The hyperfine ground state of an organic radical with 24 nuclei

A spin 1/2, S₁, has H = Σ A S₁·I (model values, MHz) with 1 × ³¹P (I = 1/2, A = 30), 2 × ¹H (I = 1/2, A = 24), 9 × ¹⁹F (I = 1/2, A = 20), 3 × ¹H (I = 1/2, A = 5), 4 × ²H (I = 1, A = 2), 3 × ²H (I = 1, A = −10) and 2 × ¹H (I = 1/2, A = −15). Bound the lowest energy E₀.

Bounds are rounded outwards (lower ones down, upper ones up), term by term in the sums for δ. Errors come from the printed bounds.

E₀ is at least the sum of the minima of H's parts, and for spins a ≤ b a dot product lies between −a(b+1) and ab. Nucleus by nucleus, E₀ ≥ −30×(1/2)×(1/2 + 1) − 2×24×(1/2)×(1/2 + 1) − 9×20×(1/2)×(1/2 + 1) − 3×5×(1/2)×(1/2 + 1) − 4×2×(1/2)×(1 + 1) − 3×10×(1/2)×1 − 2×15×(1/2)×(1/2) = −235.25.

Call the groups' total spins S₂ to S₈. A star of bonds has no sign problem, so by Perron–Frobenius the ground state has each at its largest size, K = 1/2 for S₂, 2×1/2 = 1 for S₃, 9×1/2 = 9/2 for S₄, 3×1/2 = 3/2 for S₅, 4×1 = 4 for S₆, 3×1 = 3 for S₇ and 2×1/2 = 1 for S₈. Lieb–Mattis gives its total spin, S = |1/2 + 1 + 9/2 + 3/2 + 4 − 3 − 1 − 1/2| = 7. The collinear state gives E₀ ≤ −(1/2)×(30×1/2 + 24×1 + 20×9/2 + 5×3/2 + 2×4 + 10×3 + 15×1) = −94.75, and group by group E₀ ≥ −30×(1/2)×(1/2 + 1) − 24×(1/2)×(1 + 1) − 20×(1/2)×(9/2 + 1) − 5×(1/2)×(3/2 + 1) − 2×(1/2)×(4 + 1) − 10×(1/2)×3 − 15×(1/2)×1 = −135.25.

Slice the couplings into nested layers, each with one coupling to a sum of spins S(…):
  6 S₁·S₂ ≥ −6×(1/2)×(1/2 + 1) = −4.5
  4 S₁·S(2,3) ≥ −4×(1/2)×(3/2 + 1) = −5
  15 S₁·S(2,3,4) ≥ −15×(1/2)×(6 + 1) = −52.5
  3 S₁·S(2,3,4,5) ≥ −3×(1/2)×(15/2 + 1) = −12.75
  2 S₁·S(2…6) ≥ −2×(1/2)×(23/2 + 1) = −12.5
  −10 S₁·S₇ ≥ −10×(1/2)×3 = −15
  −15 S₁·S₈ ≥ −15×(1/2)×1 = −7.5
So E₀ ≥ −109.75.

The negative couplings give at least −22.5, and the positive ones can be treated better. For spin 1/2 and A > 0 the ground state has every group up and the central spin down, mixed with single flip-flops. Its energy is −ΣAK/2 − δ, where the secular equation reads δ = Σ A²K/(2ΣAK + 2δ − A). Here 2ΣAK = 289 and A²K = 30²×1/2 = 450, 24²×1 = 576, 20²×9/2 = 1800, 5²×3/2 = 37.5, 2²×4 = 16. The right side falls with δ, so upper and lower bounds alternate, starting from half the largest A:
  δ ≤ 15 gives δ ≥ 450/289 + 576/295 + 1800/299 + 37.5/314 + 16/317 ≥ 1.557 + 1.952 + 6.02 + 0.119 + 0.05 = 9.698
  δ ≥ 9.698 gives δ ≤ 450/278.396 + 576/284.396 + 1800/288.396 + 37.5/303.396 + 16/306.396 ≤ 1.62 + 2.03 + 6.25 + 0.13 + 0.06 = 10.09
  δ ≤ 10.09 gives δ ≥ 450/279.18 + 576/285.18 + 1800/289.18 + 37.5/304.18 + 16/307.18 ≥ 1.611 + 2.019 + 6.224 + 0.123 + 0.052 = 10.029
  δ ≥ 10.029 gives δ ≤ 450/279.058 + 576/285.058 + 1800/289.058 + 37.5/304.058 + 16/307.058 ≤ 1.613 + 2.021 + 6.228 + 0.124 + 0.053 = 10.039
So E₀ ≥ −22.5 − (289/4 + 10.039) = −104.789.

From above, couple spins of sizes a and b to c (a ⊗ b → c), step by step. In a coupled state Sᵢ acts as gᵢS(X) (projection theorem), with g = 1 at first. Joining X to Y adds the energy G times the product S(X)·S(Y), where G = Σ A gᵢgⱼ over the bonds between them:
  Align S(2,3,4) to 6: g = 1/12 for spin 1/2, 1/6 for spin 1 and 3/4 for spin 9/2.
  Align S(7,8) to 4: g = 1/4 for spin 1 and 3/4 for spin 3.
  S₁ with S(2,3,4), 1/2 ⊗ 6 → 11/2: product (35.75 − 0.75 − 42)/2 = −3.5, G = 30×(1/12) + 24×(1/6) + 20×(3/4) = 21.5, energy −75.25; g scales by (0.75 − 3.5)/35.75 = −1/13 and 14/13.
  S(1,2,3,4) with S₅, 11/2 ⊗ 3/2 → 7: product (56 − 35.75 − 3.75)/2 = 8.25, G = 5×(−1/13) = −5/13, energy −165/52; g scales by (35.75 + 8.25)/56 = 11/14 and 3/14.
  S(1…5) with S(7,8), 7 ⊗ 4 → 3: product (12 − 56 − 20)/2 = −32, G = −10×(−11/182)×(3/4) − 15×(−11/182)×(1/4) = 495/728, energy −1980/91; g scales by (56 − 32)/12 = 2 and −1.
  S(1…5,7,8) with S₆, 3 ⊗ 4 → 7: product (56 − 12 − 20)/2 = 12, G = 2×(−11/91) = −22/91, energy −264/91.
So E₀ ≤ −75.25 − 165/52 − 1980/91 − 264/91 < −103.08, with S = 7.

Diagonalizing 2761 states certifies −104.352 ≤ E₀ ≤ −104.351 MHz. Measured from the upper end, and relative to the 9.601 that it gains below the collinear state, the errors are 1363% for nuclei, 322% for groups, 56% for layers, 4.6% for δ and 13% for the coupled state. At total Sᶻ = 7, ⟨Sᶻ⟩ ≈ −0.403 for S₁, 0.439 for S₂, 0.889 for S₃, 4.040 for S₄, 1.443 for S₅, 3.953 for S₆, −2.526 for S₇ and −0.834 for S₈, which add up to it apart from rounding.